Ground-state phase diagram of the Ising model on the NbO net

The infinite NbO net consists of the integer points (x, y, z) with one or two odd coordinates, with metric R² = x² + y² + z². Each site has a spin σ = ±1, and H = Σ J σᵢσⱼ, counting each pair once, with couplings labelled by symmetry class.

class | R² | example | pairs per site
1 | 1 | (1,0,0) to (1,1,0) | 2
3 | 3 | (1,1,0) to (0,0,1) | 4
4′ | 4 | (−1,0,0) to (1,0,0), no site at its midpoint | 1

Bound the ground-state energy per site, E₀, for all real J₁, J₃ and J₄′.

With spatial averages C = ⟨σᵢσⱼ⟩, the energy per site is E = 2J₁C₁ + 4J₃C₃ + J₄′C₄′. An inequality that holds in every state of a small cluster can be averaged over all the cluster's symmetry images. That makes it a linear constraint on these moments in any configuration, periodic or not. Below, a, b, c, … are the values on a cluster's sites, in order, and brackets give the classes of their pairs.

On the triangle a (−1,0,0), b (1,0,0), c (0,1,1) [ac, bc in class 3; ab in 4′], ⟨(a+b−c)²⟩ = 3 − 4C₃ + 2C₄′ ≥ 1, as the sum is odd, so L₁ = 1 − 2C₃ + C₄′ ≥ 0.
On the sites of L₁, (a+b+c)² ≥ 1 gives L₂ = 1 + 2C₃ + C₄′ ≥ 0.
On the tetrahedron a (0,1,0), b (1,1,0), c (1,0,0), d (1,0,1) [ab, bc, cd in 1; da in 3], one of a = b, b = c, c = d, d ≠ a must fail. Their failure rates obey 3(1 − C₁)/2 + (1 + C₃)/2 ≥ 1, or L₃ = 2 − 3C₁ + C₃ ≥ 0.
On the tetrahedron a (1,0,1), b (0,1,0), c (1,1,0), d (1,0,0) [bc, cd, da in 1; ab in 3], one of a = b, b ≠ c, c ≠ d, d ≠ a must fail. Their failure rates obey (1 − C₃)/2 + 3(1 + C₁)/2 ≥ 1, or L₄ = 2 + 3C₁ − C₃ ≥ 0.
On (1,0,0), (0,1,0), (1,1,0) [ac, bc in 1; ab in a further class 2, with R² = 2], (a+b−c)² ≥ 1 gives 1 − 2C₁ + C₂ ≥ 0. On a (−1,0,0), b (1,0,0), c (0,1,0), d (0,0,1), e (0,1,1) [ce, de in 1; ac, ad, bc, bd, cd in 2; ae, be in 3; ab in 4′], ⟨(a+b−c−d+e)²⟩ = 5 − 4C₁ + 4C₃ + 2C₄′ − 6C₂ ≥ 1, so 2 − 2C₁ + 2C₃ + C₄′ − 3C₂ ≥ 0. Adding these two with weights 3 and 1 cancels C₂ and leaves L₅ = 5 − 8C₁ + 2C₃ + C₄′ ≥ 0.
On (1,0,0), (0,1,0), (1,1,0) [ac, bc in 1; ab in 2], (a+b+c)² ≥ 1 gives 1 + 2C₁ + C₂ ≥ 0. On a (−1,0,0), b (1,0,0), c (0,1,0), d (0,0,1), e (0,1,1) [ce, de in 1; ac, ad, bc, bd, cd in 2; ae, be in 3; ab in 4′], ⟨(c+d+e−a−b)²⟩ = 5 + 4C₁ − 4C₃ + 2C₄′ − 6C₂ ≥ 1, so 2 + 2C₁ − 2C₃ + C₄′ − 3C₂ ≥ 0. Adding these two with weights 3 and 1 cancels C₂ and leaves L₆ = 5 + 8C₁ − 2C₃ + C₄′ ≥ 0.
On a (1,0,0), b (0,1,0), c (1,1,0), d (2,1,0), e (1,2,0), f (0,0,1), g (1,0,1), k (2,0,1), l (0,1,1), m (2,1,1), o (0,2,1), p (1,2,1), r (2,2,1), s (0,1,2), t (1,1,2), u (2,1,2), add these lines, whose means follow the arrows:
  −(ls + mu + st + tu) − 2(ac + ag + ce + ep + fg + gk + op + pr) − 3(bc + cd + fl + km + lo + mr) − 5(bl + dm) → −48C₁
  al + am + bg + bp + cf + ck + co + cr + dg + dp + el + em + ft + gs + gu + kt + ot + ps + pu + rt → 20C₃
  2(ct + gp + lm) → 6C₄′
  bf + bo + dk + dr − 2(gt + pt) → 0, in class 2
Over 2¹⁶ states the least sum is −30, so L₇ = 15 − 24C₁ + 10C₃ + 3C₄′ ≥ 0.
On the sites of L₇, add:
  5(bl + dm) + 3(bc + cd + fl + km + lo + mr) + 2(ac + ag + ce + ep + fg + gk + op + pr) + ls + mu + st + tu → 48C₁
  −(al + am + bg + bp + cf + ck + co + cr + dg + dp + el + em + ft + gs + gu + kt + ot + ps + pu + rt) → −20C₃
  2(ct + gp + lm) → 6C₄′
  bf + bo + dk + dr − 2(gt + pt) → 0, in class 2
Over 2¹⁶ states the least sum is −30, so L₈ = 15 + 24C₁ − 10C₃ + 3C₄′ ≥ 0.

These, with the obvious 1 − C₄′ ≥ 0, enclose a polytope with 8 vertices. As E is linear, its least value at a vertex bounds E₀ from below.

vertex | k with Lₖ = 0 | C₁ | C₃ | C₄′ | E
I | 1, 3, 5 | 1 | 1 | 1 | 2J₁ + 4J₃ + J₄′
II | 1, 4, 8 | −1/3 | 1 | 1 | (12J₃ + 3J₄′ − 2J₁)/3
III | 2, 3, 7 | 1/3 | −1 | 1 | (2J₁ − 12J₃ + 3J₄′)/3
IV | 2, 4, 6 | −1 | −1 | 1 | J₄′ − 2J₁ − 4J₃
V | 3, 5, 7 | 2/3 | 0 | 1/3 | (4J₁ + J₄′)/3
VI | 4, 6, 8 | −2/3 | 0 | 1/3 | (J₄′ − 4J₁)/3
VII | 1, 2, 5, 7 | 1/2 | 0 | −1 | J₁ − J₄′
VIII | 1, 2, 6, 8 | −1/2 | 0 | −1 | −J₁ − J₄′

Periodic structures realize these:
I: σ = +1 everywhere.
II: σ = +1 only where y + z ≡ 0 mod 2 (3-site cell).
III: σ = −1 only where z ≡ 0 mod 2 (6-site cell).
IV: σ = −1 only where x + y + z ≡ 0 mod 2 (6-site cell).
V: σ = −1 only where z ≡ 0, 1 mod 4 (12-site cell).
VI: σ = −1 only where 2x + 2y + z ≡ 0, 1 mod 4 (12-site cell).
VII: σ = −1 only at (1,0,0), (0,1,0), (1,1,0), (1,2,0), (1,3,0), (0,0,1), (1,0,1), (2,0,1), (3,0,1), (0,1,1), (0,1,2), (0,1,3), with periods (2,2,2), (2,−2,2), (−2,2,2) (24-site cell).
VIII: σ = −1 only at (1,0,0), (0,1,0), (3,1,0), (1,2,0), (0,0,1), (2,0,1), (2,1,1), (1,2,1), (0,3,1), (0,1,2), (1,1,2), (1,0,3), with periods (2,2,2), (2,−2,2), (−2,2,2) (24-site cell).

As all 8 are realized, the bound is always exact. A realized vertex is a ground state wherever no adjacent vertex (in brackets) is lower, for example:
II: J₁ ≥ 0 (I), J₁ + 6J₃ ≤ 0 (IV), J₁ + 6J₃ + J₄′ ≤ 0 (VI), J₁ + 12J₃ + 6J₄′ ≤ 0 (VIII).
III: J₁ + 6J₃ ≥ 0 (I), J₁ ≤ 0 (IV), J₁ + 6J₃ ≥ J₄′ (V), J₁ + 12J₃ ≥ 6J₄′ (VII).
IV: J₁ + 6J₃ ≥ 0 (II), J₁ ≥ 0 (III), J₁ + 6J₃ ≥ J₄′ (VI), J₁ + 4J₃ ≥ 2J₄′ (VIII).
V: J₁ + 6J₃ + J₄′ ≥ 0 (I), J₄′ ≥ J₁ + 6J₃ (III), J₁ + 4J₄′ ≤ 0 (VII).
VI: J₁ + 6J₃ + J₄′ ≥ 0 (II), J₄′ ≥ J₁ + 6J₃ (IV), J₁ ≥ 4J₄′ (VIII).
VII: J₁ + 4J₃ + 2J₄′ ≥ 0 (I), 6J₄′ ≥ J₁ + 12J₃ (III), J₁ + 4J₄′ ≥ 0 (V), J₁ ≤ 0 (VIII).
VIII: J₁ + 12J₃ + 6J₄′ ≥ 0 (II), 2J₄′ ≥ J₁ + 4J₃ (IV), 4J₄′ ≥ J₁ (VI), J₁ ≥ 0 (VII).

The last table starts from the box in which each moment has its own range, and admits the Lₖ by cluster size. It counts the region's vertices and those that a structure realizes. The searches whose results were kept took 2 s.

inequalities | vertices | realized | relative volume
none | 8 | 2 | 3.18
up to 3 sites | 6 | 2 | 1.59
up to 4 sites | 6 | 4 | 1.06
up to 5 sites | 8 | 6 | 1.01
up to 16 sites | 8 | 8 | 1.00